Bose–Hubbard model on the body-centred cubic lattice at fixed chemical potential: moment bootstrap

Each site of the infinite body-centred cubic lattice holds any number of bosons, n = b†b. A site has 8 neighbours.
H = −Σ_⟨ij⟩ (b_i†b_j + h.c.) + 10 Σ n_i(n_i − 1) − 7 Σ n_i.
Bound e, the lowest energy per site over all particle numbers.

Bounds and proved ranges are rounded outwards (lower ends down, upper ends up). Gaps come from the rounded bounds.

For a first lower bound, dropping (b_i − b_j)†(b_i − b_j) ≥ 0 from every bond leaves 10n(n − 1) − 15n on each site. For n = 0, 1, 2, … this convex function starts 0, −15, −10, 15, so e ≥ −15.

Trial states give the upper bounds −9.30 from a mean-field product with ⟨n⟩ = 1.07 and |⟨b⟩| = 0.88; −9.33 from a product of clusters of 4 sites.

The bootstrap works with the moments of a large periodic lattice's ground state, which stays a ground state when averaged over the space group, complex conjugation and the global phase. Let 1 be a neighbour of site 0, and average over the choices. Then
e = −7⟨n⟩ + 10⟨b†²b²⟩ − 8⟨b₀†b₁⟩.
Minimizing this under constraints that the ground state obeys gives a lower bound. For any operators O, the matrix ⟨O†O′⟩ is positive (positivity), and ⟨[H, O]⟩ = 0 (stationarity). As no O can lower the energy, the matrix G(O, O′) = ½⟨O†[H, O′] + O′†[H, O]⟩ is positive too (stability). For example,
G(b, b) = 7⟨n⟩ − 20⟨b†²b²⟩ + 8⟨b₀†b₁⟩
G(b†, b†) = −7 + 33⟨n⟩ + 20⟨b†²b²⟩ − 8⟨b₀†b₁⟩
G(n, n) = 8⟨b₀†b₁⟩
G(b², b²) = −6⟨b†²b²⟩ − 40⟨b†³b³⟩ + 16⟨b₀†²b₀b₁⟩
G(b†b², b†b²) = −13⟨b†²b²⟩ − 53⟨b†³b³⟩ − 20⟨b†⁴b⁴⟩ + 16⟨b₀†²b₀b₁⟩ + 8⟨b₀†³b₀²b₁⟩
G(b†², b†²) = 12 + 264⟨n⟩ + 246⟨b†²b²⟩ + 40⟨b†³b³⟩ − 32⟨b₀†b₁⟩ − 16⟨b₀†²b₀b₁⟩
G(b, b†b²) = −13⟨b†²b²⟩ − 20⟨b†³b³⟩ + 8⟨b₀†²b₀b₁⟩

The first rung is positivity for the operators 1, b₀², b₀³, and b, b† and n on site 0 and its 8 neighbours. Later rungs add stationarity and stability, which grow with the moments in use, and these groups of operators with their adjoints (not counting any that the first rung has):
hops (16 operators): b_i†b_j, n_j on bonds at site 0
cubics (82 operators): b_i, n_i b_i, n_i b_j, b_i†b_j² on the hops' bonds
pairs (33 operators): b_i², b_i b_j there
quartics (49 operators): b_i†²b_i², b_i†²b_i b_j, n_i n_j there
integers: ⟨O†(n₀ − m)(n₀ − m − 1)O′⟩ is positive, for m = 0…3 and O of degree 2 or less
Each dual certificate is checked in interval arithmetic. Its residual is controlled by a priori bounds ⟨b†ᵏbᵏ⟩ ≤ 1.8, 1.4, 0.81, 0.67, … for k = 1, 2, …, which follow from G(bᵏ, bᵏ) ≥ 0.

Each row keeps the earlier constraints. Where there was a choice, the first column shows the gap that each candidate would leave, and the best was taken. Gaps to −9.33 are relative to the size of the best trial state's hopping energy, which is 6.22.
gap if added | added | moments | largest matrix | e ≥ | gap | seconds (other candidates excluded)
– | first rung | 11 | 10 | −15.63 | 101% | 0.03
– | stationarity and stability | 18 | 10 | −15.63 | 101% | 0.03
hops 21%, cubics 25%, pairs 101%, quartics 70%, integers 91% | hops | 87 | 26 | −10.65 | 21% | 0.1
cubics 14%, pairs 17%, quartics 11%, integers 21% | quartics | 215 | 75 | −10.01 | 11% | 0.5
cubics 8.7%, pairs 11%, integers 10% | cubics | 611 | 75 | −9.87 | 8.7% | 4
pairs 8.7%, integers 8.5% | integers | 611 | 75 | −9.86 | 8.5% | 3
– | pairs | 611 | 75 | −9.86 | 8.5% | 5
The last rung has 36 stationarity equations. Its gap is 17% without stability, 14%* without quartics, 13% without hops, 10% without cubics, 8.7% without integers and still 8.5% without pairs or without stationarity. An asterisk means that the solver stalled short of the optimum, and the entry is the best that was certified with those constraints or some of them.

Some optimal moments of the first and last rungs follow. They are uncertified, and quantities at an optimum use their unrounded values. Extremizing a moment on the last rung, with the energy held below the best trial state's, proves a range for it. A dash marks a first-rung moment that isn't in e, or a range that wasn't calculated.
moment | first rung | last rung | proved range
⟨n⟩ | 1.25 | 1.08 | 0.95 to 1.18
⟨b†²b²⟩ | 0.31 | 0.42 | 0.21 to 0.55
⟨b₀†b₁⟩ | 1.25 | 0.81 | 0.56 to 0.90
⟨n₀n₁⟩ | – | 1.117 | –
⟨b†³b³⟩ | – | 0.052 | –
At the last optimum, G(b, b†b²)² ≤ G(b, b) G(b†b², b†b²) reads 1.80² ≤ 5.70 × 1.97. The bounds leave open whether the density is exactly 1. In all, −9.86 ≤ e ≤ −9.33. Fitted to the last rung's moments, the operator A ≈ b₀ + 1.45n₀b₀ − 0.17 Σ_j b_j + 0.022n₀ Σ_j b_j − 0.14 Σ_j n_j b_j has ⟨A†A⟩ = 0.0016 before rounding, against 1.1 for its first term alone, so its square is a nearly tight constraint.

With stationarity, stability, hops, quartics and cubics added, at other chemical potentials:
coefficient of Σ n | e ≥ | trial state's e | ⟨n⟩
3 | −1.55 | −1.28 | 0.36 to 0.66
−2 | −5.09 | −4.58 | 0.68 to 0.98
−12 | −15.92 | −15.32 | 1.17 to 1.49
−17 | −23.30 | −22.60 | 1.43 to 1.75